A particle in an octomino with one partition

· A · ·
B C D E
F G H ·

A to H are unit squares. A wall of zero thickness stands between F and G. Bound the lowest eigenvalue λ of the continuum −∇² in the lettered region, with ψ = 0 on its walls. Where is the coarse lower bound's slack?

Bounds are rounded outwards (lower ones down, upper ones up). Gaps come from the printed bounds.

Enlarging the region lowers λ, so the enclosing 4×3 box gives λ ≥ π²(1/16 + 1/9) ≥ 1.713. Rounding it into a disc of the same area 8 also lowers it (Faber–Krahn), so λ ≥ 2.4048²π/8 ≥ 2.271. Along a wall-to-wall chord of length ℓ, the kinetic energy is at least π²/ℓ² per unit probability. Summed over the axis-parallel chords through a point, 1/ℓ² is 1/16 + 1/9 = 25/144 in C; 1/16 + 1/4 = 5/16 in B and D; 1/9 + 1/4 = 13/36 in G; 1/4 + 1/4 = 1/2 in H; 1/16 + 1 = 17/16 in E; 1/9 + 1 = 10/9 in A; and no less in F. So λ ≥ 25π²/144 ≥ 1.713.

The inscribed 2×2 rectangle CDGH gives λ ≤ π²/2 ≤ 4.935. A better trial state mixes the normalized ground states of three rectangles, each extended by zero: u₁ on CDGH (2×2, level 4.935), u₂ on BCDE (4×1, level 10.49) and u₃ on ACG (1×3, level 10.97). Where they overlap, (∫uᵢuⱼ, ∫∇uᵢ·∇uⱼ) is (0.509, 1.58) for u₁u₂; (0.486, 1.74) for u₁u₃; (0.415, 0.712) for u₂u₃. These are rounded to the safe side, and ψ = 10u₁ + 2u₂ + u₃ has ∫ψ² ≥ 136.74 and ∫|∇ψ|² ≤ 647.278, so λ ≤ 4.734.

Hersch's method gives each shared edge its own number p, and adds p∫ψ² over that edge to the energy on one side and −p∫ψ² on the other, which changes nothing in total. Each square then separates into intervals with these Robin coefficients at their ends (∞ at walls), and λ is at least the lowest square's level. The table gives each interval's two coefficients and its ground state, with rounded constants and coordinates measured within the square, and adds up the exact levels, each rounded down.

square | x ends: ground state | y ends: ground state | level ≥
A | (∞, ∞): sin(πx) | (−2.5, ∞): sinh(2.46(1−y)) | 9.86 − 6.08 = 3.78
B | (∞, −1.5): sinh(1.29x) | (2.5, ∞): sin(2.38(1−y)) | −1.66 + 5.66 = 4.00
C | (1.5, 0.4): cos(1.21x − 0.89) | (0.7, 2.5): sin(1.48(1−y) + 0.53) | 1.46 + 2.18 = 3.64
D | (−0.4, 2.5): sin(0.797(1−x) + 0.31) | (0.4, ∞): sin(1.79(1−y)) | 0.63 + 3.20 = 3.83
E | (−2.5, ∞): sinh(2.46(1−x)) | (∞, ∞): sin(πy) | −6.08 + 9.86 = 3.78
F | (∞, ∞): sin(πx) | (∞, −2.5): sinh(2.46y) | 9.86 − 6.08 = 3.78
G | (∞, 0.2): sin(1.69x) | (∞, −0.7): sin(0.921y) | 2.85 + 0.84 = 3.69
H | (−0.2, ∞): sin(1.43(1−x)) | (∞, −0.4): sin(1.26y) | 2.05 + 1.59 = 3.64

Hence λ ≥ 3.64, set by C and H. Subdividing tightens this. Each row below uses the optimal p on its grid for the lower bound, and Rayleigh–Ritz with piecewise biquadratic functions for the upper one. Graded parts grow as 1:3:5:… from both ends.

parts per side | numbers p | functions | lower | upper | gap/upper | time
1 | 8 | 17 | 3.72 | 4.25 | 12% | 30 ms
2 equal | 48 | 97 | 3.84 | 4.18 | 8.1% | 30 ms
4 equal | 224 | 449 | 3.97 | 4.15 | 4.3% | 50 ms
8 equal | 960 | 1921 | 4.044 | 4.129 | 2.1% | 0.2 s
8 graded | 960 | 1921 | 4.081 | 4.119 | 0.92% | 0.1 s
16 graded | 3968 | 7937 | 4.105 | 4.117 | 0.29% | 0.7 s

The certificate's 3.64 closes 74% of the gap between Faber–Krahn's 2.271 and the upper bound 4.117.

With undivided squares, the best p makes all 8 levels equal, and their Lagrange multipliers act as probabilities. On the best trial state the 8 inequalities have a total slack of 4.117 − 3.72 ≈ 0.40. The shares, uncertified, are:

square | multiplier | trial probability | slack
C | 39.0% | 36.2% | 60.0%
D | 21.0% | 23.6% | 15.3%
G | 16.4% | 18.7% | 6.3%
H | 14.8% | 16.7% | 2.0%
B | 4.9% | 2.5% | 8.5%
A | 2.4% | 1.5% | 3.0%
E | 0.8% | 0.6% | 1.9%
F | 0.7% | 0.2% | 3.0%